Bose–Hubbard model on the plane of coupled ladders at filling 2/3

Each site of the infinite plane of coupled ladders (a square lattice whose horizontal bonds are, column by column, rungs and links) holds any number of bosons, n = b†b. A site has 2 leg bonds, 1 rung bond and 1 link bond.
H = −Σ_leg K_ij − ¼ Σ_rung K_ij − 0.1 Σ_link K_ij + Σ u_i, with K_ij = b_i†b_j + h.c. and u = 15n(n − 1).
Bound e, the lowest energy per site at mean density ⟨n⟩ = 2/3.

Bounds and percentage ranges are rounded outwards (lower ends down, upper ends up), and the tail's coefficients down. Gaps and other percentages come from the printed numbers.

Anderson's bound writes H as a sum of overlapping cluster Hamiltonians h, each at least its lowest level. A chemical potential handles the density: replacing u by v = u − 1.63n shifts e by −163/150. Each h conserves N = Σ n, so small N can be diagonalized (levels at or near the minimum are rounded down, to certified floors). For the tail of large N, h is bounded by a sum of one-site floors, since ±K_ij ≤ n_i + n_j.
A leg bond has h = −K₁₂ + (20/47)(v₁ + v₂). On |1, 1⟩, |2, 0⟩ (symmetrized) it is [−326/235, −2; −2, 2674/235]. For N = 0…2 the lowest levels are 0, −1.6937, −1.6933. For whole n the floor is (300/47)n² − 8.0766n ≥ 10n − 11.694 on each end, so h ≥ 10N − 23.388, which is at least 6.612 from N = 3 on.
A rung bond has 1/4 times the h of a leg bond.
A link bond has 0.1 times the h of a leg bond.
So e ≥ 163/150 − 1.6937 + 1/2 × (−0.4235) + 1/2 × (−0.1694) ≥ −0.904.

For the star of bonds around a site, let h be 0.51u − 0.49n at the centre, plus the mean of 0.43u − 0.26n − K over its 2 leg neighbours, plus 0.05u − 0.01n − 0.125K for its rung neighbour, plus 0.01u − 0.01n − 0.05K for its link neighbour. For N = 0…8 the lowest levels are 0, −1.051, −1.283, −1.313, −1.3125, −1.057, −0.725, −0.132, 0.759. For whole n the floor is 7.65n² − 9.315n ≥ n − 2.665 on the centre, 3.225n² − 3.855n ≥ n − 1.63 on each of 2 tips, 0.75n² − 0.885n ≥ n − 1.135 on one tip and 0.15n² − 0.21n ≥ n − 2.44 on one tip, so h ≥ N − 9.5, which is at least −0.5 from N = 9 on. The stars add up to H with u replaced by u − 0.77n, so e ≥ 77/150 − 1.313 ≥ −0.800.

Trial states bound e from above. The best Gutzwiller product of one-site states that was found has probabilities P(0), P(1), … ≈ 0.336, 0.662, 0.002, <0.001, … with |⟨b⟩| = 0.53. From its unrounded amplitudes, on-site energy 0.067 and hopping −0.649 give e ≤ −0.582. Products of clusters of 2 sites, holding 1/2 of the leg bonds, give −0.626. Those of 4 sites, holding 3/4 of the leg bonds, give −0.652.

In the table, a cluster's bonds first have equal weights within a class, each with its share of its ends. Then each u, n and bond gets its own weight. The chemical potential is optimized for every entry. Sectors up to the listed N are certified one by one, on symmetric states, which hold the lowest level by Perron–Frobenius. A double star is a bond and every bond that touches it. 'With all neighbours' adds every adjacent site, and all bonds among them. An asterisk means that the tail's floor is reached, so a higher N could do better. Gaps from the reweighted bounds to −0.652 are relative to T = 0.731, the size of the hopping energy in the cluster product.
clusters | sites | N ≤ | states in the largest sector | e ≥ (equal) | e ≥ (reweighted) | gap | seconds
bonds | 2, 2, 2 | 24 | 13 | −0.904 | −0.904 | 34% | 0.3
4-rings | 4, 4 | 7 | 30 | −0.854 | −0.838 | 25% | 0.1
stars | 5 | 8 | 295 | −0.809 | −0.800 | 20% | 0.4
two 4-rings on one bond | 6, 6, 6 | 9 | 1001 | −0.816 | −0.791 | 19% | 1
double stars | 8, 8, 8 | 12 | 25236 | −0.795 | −0.749* | 13% | 14
bonds with all neighbours | 8, 8, 8 | 12 | 25236 | −0.797 | −0.747 | 13% | 15

Once averaged over the lattice's symmetries, a state has the same ⟨n⟩, ⟨u⟩ and ⟨K⟩ throughout each class, and reweighting exploits that. The optimum of the equally weighted bonds with all neighbours has these uncertified averages (leaving out two clusters whose bonds' best weights are nearly 0, where any missing share lies):
part | averages | its best share of the class's u or K
α: 2 sites of degree 4 | ⟨n⟩ = 0.69, ⟨u⟩ = 0.10 | 0.67
β: 2 sites of degree 1 | ⟨n⟩ = 0.73, ⟨u⟩ = 0.13 | 0.23
γ: 2 sites of degree 2 | ⟨n⟩ = 0.57, ⟨u⟩ = 0.05 | 0.07
δ: 2 sites of degree 2 | ⟨n⟩ = 0.51, ⟨u⟩ = 0.01 | 0.02
1 leg bond α–α | ⟨K⟩ = 0.71 | 0.44
2 leg bonds α–β | ⟨K⟩ = 0.76 | 0.52
2 rung bonds α–γ | ⟨K⟩ = 0.43 | 0.99
2 link bonds α–δ | ⟨K⟩ = 0.20 | 0.98
1 leg bond γ–γ | ⟨K⟩ = 0.94 | 0.02
1 leg bond δ–δ | ⟨K⟩ = 0.99 | 0.01
After reweighting, ⟨u⟩ = 0.09 on sites, ⟨K⟩ = 0.75 on leg bonds, ⟨K⟩ = 0.57 on rung bonds and ⟨K⟩ = 0.44 on link bonds. Leaving the weights of n, of u or of the bonds unoptimized gives −0.776, −0.776 or −0.782. With all weights free, also making equivalent sites agree on every P(n) up to n = 4 adds nothing visible. Thus −0.747 ≤ e ≤ −0.652, and the Gutzwiller bound is too high by 9.5% to 23% of T.

With the hopping scaled by s, using reweighted two 4-rings on one bond:
s | e ≥ | Gutzwiller e ≤ | its largest |⟨b⟩|
1/4 | −0.180 | −0.134 | 0.48
1/2 | −0.372 | −0.275 | 0.50
3/4 | −0.576 | −0.424 | 0.51
5/4 | −1.017 | −0.749 | 0.54
3/2 | −1.253 | −0.926 | 0.56
2 | −1.753 | −1.310 | 0.59
As e is concave in s, the true hopping energy at s = 1 is at least (−1.753 + 0.652)/1 = −1.101 and at most (−0.652 + 0.18)/0.75 < −0.629.